How much charge puts SiH¹⁴⁺'s 4fφ level at −50/9?

An electron in ℝ³ has H = −½Δ − λ(14/r_A + 1/r_B) in atomic units, with A and B fixed 0.6 apart. 4fφ is the lowest level with axial angular momentum 3. We enclose the coupling λ at which its energy is −50/9.

Bounds are rounded outwards (lower ones down, upper ones up), and the denominator ⟨P·WP⟩ is rounded down. Gaps come from the printed bounds.

Put ξ = (r_A+r_B)/0.6, η = (r_B−r_A)/0.6 and ψ = (x+iy)³e^(−ξ)P(ξ,η), with AB along z. Times 2r_Ar_B, the equation becomes LP = λWP, with W = 9ξ + 7.8η ≥ 1.2 and
LP = −(ξ²−1)(P_ξξ − 2P_ξ) − 8ξ(P_ξ − P) − (1−η²)(P_ηη − P) + 8ηP_η.
L is symmetric for the weight [(ξ²−1)(1−η²)]³e^(−2ξ), under which ξ and η are independent, with ⟨ξ⟩ = 591/154, ⟨ξ²⟩ = 1259/77, ⟨η²⟩ = 1/9, ⟨η⁴⟩ = 1/33, ⟨η⁶⟩ = 5/429, ⟨η⁸⟩ = 7/1287 and ⟨η¹⁰⟩ = 7/2431.

λ is the lowest eigenvalue of this problem, and Temple's bound needs a floor ρ under the second. The values of 1/λ are the eigenvalues of the attraction relative to −½Δ + 50/9. For one charge Z they are (3/10)Z times 1/4 (once), 1/5, 1/6, …, from hydrogen's levels at m = 3. By Weyl's inequality, the sum's second is at most A's second plus B's first. So 1/λ₂ ≤ (21/5)(1/5) + (3/10)(1/4), and ρ = 200/183 will do. Adding the two top ones already gives λ ≥ 8/9.

L acts as
L(1) = 1 + 8ξ − η²,
L(η) = 9η + 8ξη − η³,
L(η²) = −2 + 19η² + 8ξη² − η⁴,
L(η³) = −6η + 31η³ + 8ξη³ − η⁵,
so P = 7 + 6η + 3η² + η³ has LP = 1 + 56ξ + 48η + 48ξη + 50η² + 24ξη² + 25η³ + 8ξη³ − 3η⁴ − η⁵ and WP = 63ξ + 54.6η + 54ξη + 46.8η² + 27ξη² + 23.4η³ + 9ξη³ + 7.8η⁴.
Then ⟨P·LP⟩/⟨P·WP⟩ ≈ 1878.579/2099.292, the mean, is between 0.89486 and 0.89487, so λ ≤ 0.89487. The residual f = LP − 0.89WP is
1 − 0.07ξ − 0.594η − 0.06ξη + 8.348η² − 0.03ξη² + 4.174η³ − 0.01ξη³ − 9.942η⁴ − η⁵.
Averaged over η, f² is about 3.031 − 0.2489ξ + 0.005831ξ², and its exact coefficients give ⟨f²⟩ ≤ 2.18. The variance is at most ⟨f²/W⟩/⟨P·WP⟩, and W ≥ 1.2 puts that under 2.18/(1.2×2099.292) ≤ 0.000866. Temple's bound, mean − variance/(ρ − mean), is λ ≥ 0.89486 − 0.000866/(200/183 − 0.89487) ≥ 0.8904.

Goerisch's device recovers what W ≥ 1.2 wastes: for any polynomial w, ⟨f²/W⟩ ≤ 2⟨fw⟩ − ⟨Ww²⟩ + ⟨(f−Ww)²⟩/1.2. From 1.82 at w = 0, the best w of degrees (0,1) in ξ and η gives 0.561 (λ ≥ 0.89351), (1,2) gives 0.186 (λ ≥ 0.89441), (1,4) gives 0.115 (λ ≥ 0.89458), (2,6) gives 0.0826 (λ ≥ 0.89466) and (4,8) gives 0.0737 (λ ≥ 0.89468).

At w = 0, dropping any term but the 7 from 7 + 6η + 3η² + η³ leaves [0.031, 0.914] without 6η, [0.774, 0.897] without 3η² and [0.882, 0.895] without η³.

Lehmann's method maximizes Temple's bound over all P of given degrees in ξ and η, still with ρ = 200/183. The small w has the same degrees as P, and the large w, which the gap refers to, one more in ξ and two more in η. Each row raises whichever degree turns out to help more.
degrees | λ ≥ (small w) | λ ≥ (large w) | λ ≤ | gap/λ | time
(0,0) | 0.144 | 0.866 | 0.915 | 5.5% | 2 ms
(0,1) | 0.8517 | 0.8919 | 0.8961 | 0.47% | 3 ms
(0,2) | 0.89156 | 0.89456 | 0.89489 | 0.037% | 4 ms
(0,3) | 0.894274 | 0.894752 | 0.894853 | 0.011% | 6 ms
(1,3) | 0.894734 | 0.894816 | 0.894839 | 0.0026% | 20 ms
(2,3) | 0.8947881 | 0.8948292 | 0.8948375 | 0.00093% | 40 ms
(2,4) | 0.8948222 | 0.8948327 | 0.8948369 | 0.00047% | 60 ms
(3,4) | 0.8948326 | 0.8948355 | 0.8948368 | 0.00015% | 0.1 s
(4,4) | 0.89483507 | 0.89483632 | 0.89483671 | 4.4×10⁻⁵% | 0.2 s

By scaling, charges 14 and 1 at the distance 0.6λ have the energy (−50/9)/λ². By the virial theorem, distance times energy falls as they part, so SiH¹⁴⁺ at 0.6 has 4fφ below (−50/9)/0.894837 ≤ −6.208.